Energy bounds for the spin-1 Heisenberg–XX chain with bonds from the substitution A → AABB, B → AA

An infinite chain has spins Sₙ of length 1 (ħ = 1). A bond of type A adds Sₙ·Sₙ₊₁ to H, and one of type B adds 0.75 (SˣₙSˣₙ₊₁ + SʸₙSʸₙ₊₁). Each site adds 0.5 (Sᶻₙ)². The letters are those of the infinite word that A → AABB, B → AA generates. Bound the ground-state energy per site, e.

Bounds are rounded outwards (lower ones down, upper ones up). Gaps come from the printed bounds.

The word begins AABBAABBAAAAAABBAABBAAAA. The letter counts transform by [[2, 2], [2, 0]], with leading eigenvalue 1 + √5, so A and B have frequencies (−1 + √5)/2 and (3 − √5)/2. Counting longer words in the substituted ones gives theirs likewise. Share each term equally among the windows of three spins that hold it. H is the sum of the windows' operators, so e is at least the mean of their lowest levels.

bonds | frequency | operator | lowest level
AA | (−5 + 3√5)/4 | 0.5 S₁·S₂ + 0.5 S₂·S₃ + (1/6) (Sᶻ₁)² + (1/6) (Sᶻ₂)² + (1/6) (Sᶻ₃)² | −1.2678
AB | (3 − √5)/4 | 0.5 S₁·S₂ + 0.375 (Sˣ₂Sˣ₃ + Sʸ₂Sʸ₃) + (1/6) (Sᶻ₁)² + (1/6) (Sᶻ₂)² + (1/6) (Sᶻ₃)² | −1.0311
BA | (3 − √5)/4 | 0.375 (Sˣ₁Sˣ₂ + Sʸ₁Sʸ₂) + 0.5 S₂·S₃ + (1/6) (Sᶻ₁)² + (1/6) (Sᶻ₂)² + (1/6) (Sᶻ₃)² | −1.0311
BB | (3 − √5)/4 | 0.375 (Sˣ₁Sˣ₂ + Sʸ₁Sʸ₂) + 0.375 (Sˣ₂Sˣ₃ + Sʸ₂Sʸ₃) + (1/6) (Sᶻ₁)² + (1/6) (Sᶻ₂)² + (1/6) (Sᶻ₃)² | −0.7178

So e ≥ −1.0724.

On four spins equal shares give −1.0323. Shares may depend on the word, if they still add up along the chain. These optimized and rounded ones do better:

bonds | frequency | operator | lowest level
AAA | −2 + √5 | 0.25 S₁·S₂ + 0.5 S₂·S₃ + 0.25 S₃·S₄ + 0.25 (Sᶻ₂)² + 0.25 (Sᶻ₃)² | −1.1964
AAB | (3 − √5)/4 | 0.25 S₁·S₂ + 0.65 S₂·S₃ + 0.55 (Sˣ₃Sˣ₄ + Sʸ₃Sʸ₄) + 0.25 (Sᶻ₂)² + 0.45 (Sᶻ₃)² + 0.15 (Sᶻ₄)² | −1.5278
ABB | (3 − √5)/4 | 0.1 S₁·S₂ + 0.15 (Sˣ₂Sˣ₃ + Sʸ₂Sʸ₃) + 0.05 (Sˣ₃Sˣ₄ + Sʸ₃Sʸ₄) + 0.1 (Sᶻ₂)² + 0.1 (Sᶻ₃)² − 0.05 (Sᶻ₄)² | −0.3175
BAA | (3 − √5)/4 | 0.55 (Sˣ₁Sˣ₂ + Sʸ₁Sʸ₂) + 0.65 S₂·S₃ + 0.25 S₃·S₄ + 0.15 (Sᶻ₁)² + 0.45 (Sᶻ₂)² + 0.25 (Sᶻ₃)² | −1.5278
BBA | (3 − √5)/4 | 0.05 (Sˣ₁Sˣ₂ + Sʸ₁Sʸ₂) + 0.15 (Sˣ₂Sˣ₃ + Sʸ₂Sʸ₃) + 0.1 S₃·S₄ − 0.05 (Sᶻ₁)² + 0.1 (Sᶻ₂)² + 0.1 (Sᶻ₃)² | −0.3175

So e ≥ −0.9873.

From above, cut the chain into blocks in symmetrized ground states, so that cut bonds average to zero. For example, open blocks have ground energies −1.414 for A, −0.673 for B, −3.485 for AAA, −2.893 for AAB and −2.483 for ABB. Optimized cuts give e ≤ −0.565 for blocks of up to 2 spins, −0.758 for 4, −0.790 for 6, −0.832 for 8 and −0.836 for 10. With up to six, the main blocks are AABBA (46% of the spins), AAAAB (35%) and BBAAB (11%). After 6 substitutions A and B become blocks of 1344 and 832 spins that tile the chain with the frequencies of A and B. On them, matrix-product states of bond dimension 16 have energies of at most −1227.14 and −758.23, so the mean energy over the mean length gives e ≤ −0.912.

In the optimized lower bounds below, each window may pass to the next any operator on their common spins, which can beat the shares printed above. A gap is the distance to −0.912, as a fraction of that bound's depth below the infinite-temperature energy of 1/3.

spins | words | equal shares | gap | optimized | gap | time
3 | 4 | −1.0724 | 13% | −1.031 | 9.6% | 0.4 s
4 | 5 | −1.0323 | 9.7% | −0.984 | 5.8% | 1 s
5 | 7 | −0.998 | 6.9% | −0.952 | 3.2% | 11 s

Hence −0.952 ≤ e ≤ −0.912. The lower bound comes from the optimized windows of five spins in this table, by a separate certificate that is not printed.